A local energy with a node for a quartic single well

(a) A particle on the line has H = −d²/dx² + V with V = x⁴/2 − x² − x (ħ²/2m = 1). E₀ < E₁ < … are its levels. Bound the excited level E₁.
(b) As in (a), with V = 2x⁴ − x² − x.
(c) As in (a), with V = 9x⁴ − x² − x.

Bounds are rounded outwards (lower ones down, upper ones up). Gaps and percentages come from the rounded numbers as printed.

(a) Let ξ = P exp(−∫W dx) have one node. States that vanish at ξ's node form a subspace of codimension one, on which Barta's argument works on each side, so E₁ ≥ inf U with U = Hξ/ξ = V + W′ − W² + (2WP′ − P″)/P. W is chosen to cancel the pole, and primes mean d/dx.

Take P = x − 1/2 and W = x − 1/2. Then
  2WP′ − P″ = 2x − 1 = 2(x − 1/2)
  V + W′ − W² = x⁴/2 − 2x² + 3/4
  U = x⁴/2 − 2x² + 11/4
  U − 3/4 = x⁴/2 − 2x² + 2 = (1/2)(x² − 2)² ≥ 0
so E₁ ≥ 3/4 = 0.75.

Take P = x − 1/2 and W = x²/4 + 3x/4 − 7/16. Then
  2WP′ − P″ = x²/2 + 3x/2 − 7/8 = (x/2 + 7/4)(x − 1/2)
  V + W′ − W² = 7x⁴/16 − 3x³/8 − 43x²/32 + 5x/32 + 143/256
  U = 7x⁴/16 − 3x³/8 − 43x²/32 + 21x/32 + 591/256
  U − 27/25 = (7/16)(x² − 3x/7 − 33/20)² + (3/320)(x + 2)² + 23x²/2240 ≥ 0
so E₁ ≥ 27/25 = 1.08.

Upper bound. The eigenvalues of H on any two-dimensional subspace, its Ritz values, lie above E₀ and E₁ in turn. Take φ = e^(−5(x − 1/4)²/8) and the orthogonal χ = (x − 1/4)φ. Matrix elements are taken as (g, Hh) = ∫(g′h′ + Vgh). Averaging over the normalized φ², x is Gaussian with mean 1/4 and variance 2/5, so ⟨x⟩ = 1/4, ⟨x²⟩ = 37/80, ⟨x³⟩ = 101/320, ⟨x⁴⟩ = 4057/6400, ⟨x⁵⟩ = 3397/5120 and ⟨x⁶⟩ = 146809/102400. Then
  (φ, Hφ) = ⟨x⁴/2 + 9x²/16 − 57x/32 + 25/256⟩ = 4057/12800 + 333/1280 − 57/128 + 25/256 = 2937/12800
  (φ, Hχ) = ⟨x⁵/2 − x⁴/8 + 9x³/16 − 123x²/64 − 181x/256 + 295/1024⟩ = 3397/10240 − 4057/51200 + 909/5120 − 4551/5120 − 181/1024 + 295/1024 = −139/400
  (χ, Hχ) = ⟨x⁶/2 − x⁵/4 + 19x⁴/32 − 33x³/16 − 189x²/128 + 279x/256 + 3481/4096⟩ = 146809/204800 − 3397/20480 + 77083/204800 − 3333/5120 − 6993/10240 + 279/1024 + 3481/4096 = 4581/6400
  ‖χ‖² = ⟨x² − x/2 + 1/16⟩ = 37/80 − 1/8 + 1/16 = 2/5
The Ritz values solve (E − 2937/12800)(E − 4581/2560) = 19321/64000, so E₀ ≤ 12921/12800 − √((39/50)² + 19321/64000) < 0.06 and E₁ ≤ 12921/12800 + √((39/50)² + 19321/64000) < 1.97.

So 1.08 ≤ E₁ ≤ 1.97, a gap of 46% of the spacing E₁ − E₀ (1.94). Numerically (uncertified) E₁ ≈ 1.835. On the same scale the lower bounds 0.75 and 1.08 miss it by 56% and 39%, and the upper by 7.0%.

(b) Take P = x − 1/4 and W = 3x/2 − 3/8. Then
  2WP′ − P″ = 3x − 3/4 = 3(x − 1/4)
  V + W′ − W² = 2x⁴ − 13x²/4 + x/8 + 87/64
  U = 2x⁴ − 13x²/4 + x/8 + 279/64
  U − 23/8 = 2x⁴ − 13x²/4 + x/8 + 95/64 = 2(x² − 5/6)² + (1/12)(x + 3/4)² + 7/144 ≥ 0
so E₁ ≥ 23/8 > 2.87.

Take P = x − 1/5 and W = 8x/5 − 8/25. Then
  2WP′ − P″ = 16x/5 − 16/25 = (16/5)(x − 1/5)
  V + W′ − W² = 2x⁴ − 89x²/25 + 3x/125 + 936/625
  U = 2x⁴ − 89x²/25 + 3x/125 + 2936/625
  U − 3 = 2x⁴ − 89x²/25 + 3x/125 + 1061/625 = 2(x² − 9/10)² + (1/25)(x + 3/10)² + 37/500 ≥ 0
so E₁ ≥ 3.

Upper bound. Take φ = e^(−(x − 1/8)²) and the orthogonal χ = (x − 1/8)φ. Averaging over the normalized φ², x is Gaussian with mean 1/8 and variance 1/4, so ⟨x⟩ = 1/8, ⟨x²⟩ = 17/64, ⟨x³⟩ = 49/512, ⟨x⁴⟩ = 865/4096, ⟨x⁵⟩ = 4001/32768 and ⟨x⁶⟩ = 73201/262144. Then
  (φ, Hφ) = ⟨2x⁴ + 3x² − 2x + 1/16⟩ = 865/2048 + 51/64 − 1/4 + 1/16 = 2113/2048
  (φ, Hχ) = ⟨2x⁵ − x⁴/4 + 3x³ − 19x²/8 − 27x/16 + 31/128⟩ = 4001/16384 − 865/16384 + 147/512 − 323/512 − 27/128 + 31/128 = −31/256
  (χ, Hχ) = ⟨2x⁶ − x⁵/2 + 97x⁴/32 − 11x³/4 − 217x²/64 + 61x/64 + 961/1024⟩ = 73201/131072 − 4001/65536 + 83905/131072 − 539/2048 − 3689/4096 + 61/512 + 961/1024 = 8449/8192
  ‖χ‖² = ⟨x² − x/4 + 1/64⟩ = 17/64 − 1/32 + 1/64 = 1/4
The Ritz values solve (E − 2113/2048)(E − 8449/2048) = 961/16384, so E₀ ≤ 5281/2048 − √((99/64)² + 961/16384) < 1.02 and E₁ ≤ 5281/2048 + √((99/64)² + 961/16384) < 4.15.

So 3.00 ≤ E₁ ≤ 4.15, a gap of 37% of the spacing E₁ − E₀ (3.12). Numerically (uncertified) E₁ ≈ 4.044. On the same scale the lower bounds 2.87 and 3.00 miss it by 38% and 33%, and the upper by 3.4%.

(c) Take P = x − 1/20 and W = 3x − 3/20. Then
  2WP′ − P″ = 6x − 3/10 = 6(x − 1/20)
  V + W′ − W² = 9x⁴ − 10x² − x/10 + 1191/400
  U = 9x⁴ − 10x² − x/10 + 3591/400
  U − 61/10 = 9x⁴ − 10x² − x/10 + 1151/400 = 9(x − 3/4)²(x + 3/4)² + (1/8)(x − 2/5)² + 63/6400 ≥ 0
so E₁ ≥ 61/10 = 6.1.

Upper bound. Take φ = e^(−7x²/4) and the orthogonal χ = xφ. Averaging over the normalized φ², x is Gaussian with mean 0 and variance 1/7, so ⟨x⟩ = 0, ⟨x²⟩ = 1/7, ⟨x³⟩ = 0, ⟨x⁴⟩ = 3/49, ⟨x⁵⟩ = 0 and ⟨x⁶⟩ = 15/343. Then
  (φ, Hφ) = ⟨9x⁴ + 45x²/4 − x⟩ = 27/49 + 45/28 = 423/196
  (φ, Hχ) = ⟨9x⁵ + 45x³/4 − x² − 7x/2⟩ = −1/7
  (χ, Hχ) = ⟨9x⁶ + 45x⁴/4 − x³ − 7x² + 1⟩ = 135/343 + 135/196 − 1 + 1 = 1485/1372
  ‖χ‖² = ⟨x²⟩ = 1/7
The Ritz values solve (E − 423/196)(E − 1485/196) = 1/7, so E₀ ≤ 477/98 − √((531/196)² + 1/7) < 2.14 and E₁ ≤ 477/98 + √((531/196)² + 1/7) < 7.61.

So 6.10 ≤ E₁ ≤ 7.61, a gap of 28% of the spacing E₁ − E₀ (5.47). Numerically (uncertified) E₁ ≈ 7.461. On the same scale the lower bound misses it by 25%, and the upper by 2.7%.